Zero-point energy of ¹³³Cs³²S from local energies

The ²Π state of ¹³³Cs³²S, not rotating and with electron spin ignored, is modelled in cm⁻¹ on the whole line by

H = −0.6154 d²/dx² + V, V = 14850y² − 1100y³ + 1500y⁴, y = 1 − e⁻ˣ < 1.

Here x = 0.97(r − 3.104) for a bond length r in Å, and the reduced mass 25.772 u gives the kinetic coefficient K = 0.6154. V was fitted to CCSD(T)/def2-TZVPP energies from 2.81 to 3.55 Å (rms error 1 cm⁻¹ about its unrounded minimum) and made to keep a single well outside that range; the rounded numbers define H.

Enclose the lowest eigenvalue E₀, and test the spectroscopic formulas for ¹³³Cs³²S against it. All claims are about this model, not about experiment.

Bounds, including any figure marked "at least", are rounded outwards (lower ones down, upper ones up). Slacks and percentages come from the printed numbers.

Expanding, V = 14850(x² − 1.074x³ + 0.7955x⁴ + …). Perturbation theory then gives levels Y₀₀ + ωₑ(v + ½) − ωₑxₑ(v + ½)², with ωₑ = 2√(0.6154·14850) = 191.192992, ωₑxₑ = 0.596867 and Dunham's constant Y₀₀ = 0.028270.

A Morse curve D(y − η)² has levels (2v + 1)√(KD)(1 − η) − K(v + ½)². With D = 14648.3 and η = 0, V minus that curve is about 201.7y² − 1100y³ + 1500y⁴, which is at least 0 (lowest at y = 0.000). So

E₀ ≥ √(0.6154·14648.3) − 0.6154/4 ≥ 94.79.

For A = d/dx + W(y), H = K A†A + U with U = V − KW² + K(1 − y)dW/dy, so E₀ ≥ min U. A linear W repeats the Morse comparison. A term wy² in W would cancel the −1100y³ at w ≈ −5.75, and keeps U bounded below for |w| < √(1500/0.6154) = 49.4. Take

W = −0.53697 + 155.41y − 5.74y²,
U ≈ 95.4619 + 0.006779y − 10.03y² − 2.061y³ + 1480y⁴.

U has minima 95.4449 at y = −0.058 and 95.4448 at y = 0.059, so E₀ ≥ 95.444. That removes 95% of the Morse bound's slack. It is still 0.031 under the best upper bound below, 95.4753733. In an uncertified grid solution the discarded K⟨A†A⟩ accounts for 2.6×10⁻⁵ cm⁻¹, and the rest is the mean of U above the bound.

From above, take φ = exp(−154.94x − 155.5e⁻ˣ). Integrating by parts, 311⟨yⁿ⁺¹⟩ = (1.12 − n)⟨yⁿ⟩ + n⟨yⁿ⁻¹⟩, so ⟨y⟩ = 0.003601, ⟨y²⟩ = 0.0032168236, ⟨y³⟩ = 1.4057×10⁻⁵ and ⟨y⁴⟩ = 3.0945×10⁻⁵. The kinetic energy is 0.6154·154.94/2, and

E₀ ≤ ⟨H⟩ ≈ 47.675038 + 47.769831 − 0.015463 + 0.046418, at most 95.47583.

The local energy Hφ/φ ≈ 95.502 + 11.48y − 30.53y² − 1100y³ + 1500y⁴ has variance σ² = 0.26613. Also V ≥ 14660(y − 0.0002)² − 0.1, which puts E₁ above 283.4. Temple's inequality, E₀ ≥ ⟨H⟩ − σ²/(E₁ − ⟨H⟩), then lowers ⟨H⟩ by 0.26613/(283.4 − 95.47583) ≈ 0.001416, to E₀ ≥ 95.47440.

Now multiply φ by a polynomial F(y). Any positive ψ gives Barta's bound E₀ ≥ min Hψ/ψ, which is the factorization with W = −ψ′/ψ; a linear program chooses F for it. Temple's bound uses the F of lowest energy (Ritz's). Each slack is the distance below 95.4753733, relative to the anharmonic shift |E₀ − ωₑ/2| = 0.121.

degree ≤ | Barta | slack | Temple | slack | Ritz (upper) | time
0 | 46.69 | 40300% | 95.47440 | 0.80% | 95.47583 | 300 ms
2 | 93.89 | 1310% | 95.47443 | 0.78% | 95.47582 | 300 ms
4 | 95.449 | 22% | 95.4753731 | 0.00017% | 95.4753733 | 500 ms
6 | 95.475309 | 0.053% | 95.4753732 | 8.3×10⁻⁵% | 95.4753733 | 800 ms
8 | 95.4753690 | 0.0036% | 95.4753732 | 8.3×10⁻⁵% | 95.4753733 | 1.5 s

Barta's certificate for degree ≤ 4 is F = 1 − 0.02321y + 0.034y² + 1.93y³ + 1.12y⁴. Its local energy dips to 513 at y = −1.147, 95.4497 at y = −0.055 and 95.4496 at y = 0.055, while φ has an rms width of 0.057 in y. Sturm's theorem shows that neither F nor (H − 95.449)(Fφ)/φ has a root with y ≤ 1.

Barta's bound passes Temple's for φ alone at degree 6. For ¹³³Cs³²S the best enclosure is 95.4753732 ≤ E₀ ≤ 95.4753733 cm⁻¹. Hence ωₑ/2 = 95.596 is too high by at least 0.12, ωₑ/2 − ωₑxₑ/4 = 95.4473 is too low by at least 0.028 and ωₑ/2 − ωₑxₑ/4 + Y₀₀ = 95.475549 is too high by at least 0.00017.

Gaps and ratios use the printed bounds unless stated. Intermediate decimals and uncertified values are each rounded from full precision. The final lower bound is the table's at degree 6, and the worked certificates are lower rungs.